A Bose mixture of 3 + 2 particles with masses 1 and 2

In the 3D continuum (ħ = 1), 3 bosons A of mass 1 and 2 bosons B of mass 2 attract through −g/r, with g = 1 for AA, 2 for BB and 3 for AB. Bound the lowest energy E at zero total momentum.

Final and intermediate bounds are rounded outwards (lower ones down, upper ones up). Gaps come from the printed bounds.

1. Sharing the kinetic energy. Give like pairs k = (pᵢ − pⱼ)/2, and unlike ones, with i in A, k = xpᵢ − ypⱼ, where x + y = 1. Each k is conjugate to its pair's separation, so if the kinetic energy is Σ ak², H is a sum of hydrogen atoms, each at least −g²/(4a). Let S and S′ be each species' sum of p², and ±Q its total momentum. Then Σ k² is (3S − Q²)/4 over AA, (2S′ − Q²)/4 over BB, and 2x²S + 3y²S′ + 2xyQ² over AB. Matching the kinetic energy fixes the three a. The best x below comes from a scan.
x = 1/2: 0.48(3S − Q²)/4 + 0.08(2S′ − Q²)/4 + 0.28(S/2 + 3S′/4 + Q²/2) = S/2 + S′/4,
so E ≥ −(3·1²/0.48 + 2²/0.08 + 6·3²/0.28)/4 = −6975/112 ≥ −62.28.
x = 2/3: (2/7)(3S − Q²)/4 + (2/7)(2S′ − Q²)/4 + (9/28)(8S/9 + S′/3 + 4Q²/9) = S/2 + S′/4,
so E ≥ −(3·1²/(2/7) + 2²/(2/7) + 6·3²/(9/28))/4 = −385/8 ≥ −48.13.
x = 3/4: (4/27)(3S − Q²)/4 + (10/27)(2S′ − Q²)/4 + (28/81)(9S/8 + 3S′/16 + 3Q²/8) = S/2 + S′/4,
so E ≥ −(3·1²/(4/27) + 2²/(10/27) + 6·3²/(28/81))/4 = −26217/560 ≥ −46.82.

2. Local energy. For ψ > 0, E is at least the least Hψ/ψ (Barta). Take a product of e^(−cr) over pairs, with c = μg and μ the reduced mass. Every 1/r cancels, each pair leaves −c²/(2μ), and each angle leaves −w cos θ, with w the product of the corner's two c over its mass. Maximize each triangle's three angles together. With unit vectors eᵢ along the opposite sides, taken round the triangle, Σ wᵢ cos θᵢ = w₁w₂w₃(Σ 1/wᵢ² − |Σ eᵢ/wᵢ|²)/2. Drop the square, unless one 1/w outweighs the other two: then the maximum is on a line, the two larger w less the smallest. Here c = 1/2 for AA, 2 for BB and 2 for AB, and the pairs leave −3·(1/4) − 2 − 6·3 = −83/4.
One triangle AAA: w = 1/4, 1/4, 1/4 give at most 3·(1/4)/2 = 0.375
Six triangles AAB: w = 1, 1, 2 give at most (2·1 + 2·1 + 1/2)/2 = 2.25
Three triangles ABB: w = 4, 2, 2 give at most (4·2/2 + 4·2/2 + 2·2/4)/2 = 4.5
So E ≥ −83/4 − 0.375 − 6·2.25 − 3·4.5 = −385/8 ≥ −48.13.

3. Product states. Any state bounds E from above, by −V²/(4T) after the best dilation, where V is its attraction and T its kinetic energy less the centre of mass's. N particles of mass m add N(1/m − 1/7)⟨p²⟩/2 to T. Clouds from e^(−ar) and e^(−br) have ⟨1/r₁₂⟩ = ab(a² + 3ab + b²)/(a + b)³, which is 5a/8 at a = b. For e^(−ar²/2) and e^(−br²/2) it's 2√(ab/(π(a + b))). T is 9/7 of an A's ⟨p²⟩ plus 5/14 of a B's.
With A in e^(−2r) and B in e^(−3r), T = (9/7)·4 + (5/14)·9 = 117/14 and V = 3·5·2/8 + 2·5·3/8 + 18·2·3·(2² + 3·2·3 + 3²)/5³ = 34.284. So E ≤ −34.284²/(4·(117/14)) ≤ −35.16.
With A in e^(−r²/2) and B in e^(−r²), T = 1.5·(9/7 + (5/14)·2) = 3 and V = (2/√π)(3·√(1/2) + 2·√1 + 18·√(2/3)) ≥ 21.234. So E ≤ −21.234²/(4·3) ≤ −37.57.

Result: −46.82 ≤ E ≤ −37.57. Relative to the trial state's total binding, 37.57, the gaps are 65.8% (shared kinetic energy at x = 1/2), 28.1% (shared kinetic energy at x = 2/3), 24.6% (shared kinetic energy at x = 3/4) and 28.1% (local energy). Alone, each species' energy is at least −N²(N − 1)mg²/16 (Hall–Post), or −9/8 − 2 in all, so mixing gains at least 34.44.

Second case. 3 bosons A of mass 1 and 2 bosons B of mass 2 attract through −g/r, with g = 3 for AA, 2 for BB and 1 for AB.

1. Sharing the kinetic energy.
x = 1/2: 0.48(3S − Q²)/4 + 0.08(2S′ − Q²)/4 + 0.28(S/2 + 3S′/4 + Q²/2) = S/2 + S′/4,
so E ≥ −(3·3²/0.48 + 2²/0.08 + 6·1²/0.28)/4 = −3575/112 ≥ −31.92.
x = 2/3: (2/7)(3S − Q²)/4 + (2/7)(2S′ − Q²)/4 + (9/28)(8S/9 + S′/3 + 4Q²/9) = S/2 + S′/4,
so E ≥ −(3·3²/(2/7) + 2²/(2/7) + 6·1²/(9/28))/4 = −763/24 ≥ −31.80.
x = 0.57: (8068/19683)(3S − Q²)/4 + (3370/19683)(2S′ − Q²)/4 + (17500/59049)(0.6498S + 0.5547S′ + 0.4902Q²) = S/2 + S′/4,
so E ≥ −(3·3²/(8068/19683) + 2²/(3370/19683) + 6·1²/(17500/59049))/4 ≥ −27.37.

2. Local energy. Here c = 3/2 for AA, 2 for BB and 2/3 for AB, and the pairs leave −3·(9/4) − 2 − 6·(1/3) = −43/4.
One triangle AAA: w = 9/4, 9/4, 9/4 give at most 3·(9/4)/2 = 3.375
Six triangles AAB: w = 1, 1, 2/9 give at most 1 + 1 − 2/9 ≤ 1.778
Three triangles ABB: w = 4/9, 2/3, 2/3 give at most ((2/3)·(2/3)/(4/9) + (2/3)·(4/9)/(2/3) + (2/3)·(4/9)/(2/3))/2 ≤ 0.9445
So E ≥ −43/4 − 3.375 − 6·1.778 − 3·0.9445 ≥ −27.63.

3. Product states. T is 9/7 of an A's ⟨p²⟩ plus 5/14 of a B's.
With A in e^(−5r) and B in e^(−6r), T = (9/7)·25 + (5/14)·36 = 45 and V = 9·5·5/8 + 2·5·6/8 + 6·5·6·(5² + 3·5·6 + 6²)/11³ ≥ 56.045. So E ≤ −56.045²/(4·45) ≤ −17.45.
With A in e^(−5r²/2) and B in e^(−7r²/2), T = 1.5·((9/7)·5 + (5/14)·7) = 375/28 and V = (2/√π)(9·√(5/2) + 2·√(7/2) + 6·√(35/12)) ≥ 31.841. So E ≤ −31.841²/(4·(375/28)) ≤ −18.92.

Result: −27.37 ≤ E ≤ −18.92. Relative to the trial state's total binding, 18.92, the gaps are 68.7% (shared kinetic energy at x = 1/2), 68.1% (shared kinetic energy at x = 2/3), 44.7% (shared kinetic energy at x = 0.57) and 46.0% (local energy). Alone, each species' energy is at least −N²(N − 1)mg²/16 (Hall–Post), or −81/8 − 2 in all, so mixing gains at least 6.79.

Third case. 3 bosons A of mass 1 and 2 bosons B of mass 2 attract through −g/r, with g = 4 for AA, 1 for BB and 2 for AB.

1. Sharing the kinetic energy.
x = 1/2: 0.48(3S − Q²)/4 + 0.08(2S′ − Q²)/4 + 0.28(S/2 + 3S′/4 + Q²/2) = S/2 + S′/4,
so E ≥ −(3·4²/0.48 + 1²/0.08 + 6·2²/0.28)/4 = −2775/56 ≥ −49.56.
x = 2/3: (2/7)(3S − Q²)/4 + (2/7)(2S′ − Q²)/4 + (9/28)(8S/9 + S′/3 + 4Q²/9) = S/2 + S′/4,
so E ≥ −(3·4²/(2/7) + 1²/(2/7) + 6·2²/(9/28))/4 = −1477/24 ≥ −61.55.

2. Local energy. Here c = 2 for AA, 1 for BB and 4/3 for AB, and the pairs leave −3·4 − 1/2 − 6·(4/3) = −41/2.
One triangle AAA: w = 4, 4, 4 give at most 3·4/2 = 6
Six triangles AAB: w = 8/3, 8/3, 8/9 give at most 8/3 + 8/3 − 8/9 ≤ 4.445
Three triangles ABB: w = 16/9, 2/3, 2/3 give at most ((16/9)·(2/3)/(2/3) + (16/9)·(2/3)/(2/3) + (2/3)·(2/3)/(16/9))/2 ≤ 1.903
So E ≥ −41/2 − 6 − 6·4.445 − 3·1.903 ≥ −58.88.

3. Product states. T is 9/7 of an A's ⟨p²⟩ plus 5/14 of a B's.
With A in e^(−7r) and B in e^(−8r), T = (9/7)·49 + (5/14)·64 = 601/7 and V = 12·5·7/8 + 5·8/8 + 12·7·8·(7² + 3·7·8 + 8²)/15³ ≥ 113.45. So E ≤ −113.45²/(4·(601/7)) ≤ −37.47.
With A in e^(−2r²) and B in e^(−5r²/2), T = 1.5·((9/7)·4 + (5/14)·5) = 291/28 and V = (2/√π)(12·√2 + √(5/2) + 12·√(20/9)) ≥ 41.118. So E ≤ −41.118²/(4·(291/28)) ≤ −40.66.

Result: −49.56 ≤ E ≤ −40.66. Relative to the trial state's total binding, 40.66, the gaps are 21.9% (shared kinetic energy at x = 1/2), 51.4% (shared kinetic energy at x = 2/3) and 44.8% (local energy). Alone, each species' energy is at least −N²(N − 1)mg²/16 (Hall–Post), or −18 − 1/2 in all, so mixing gains at least 22.16.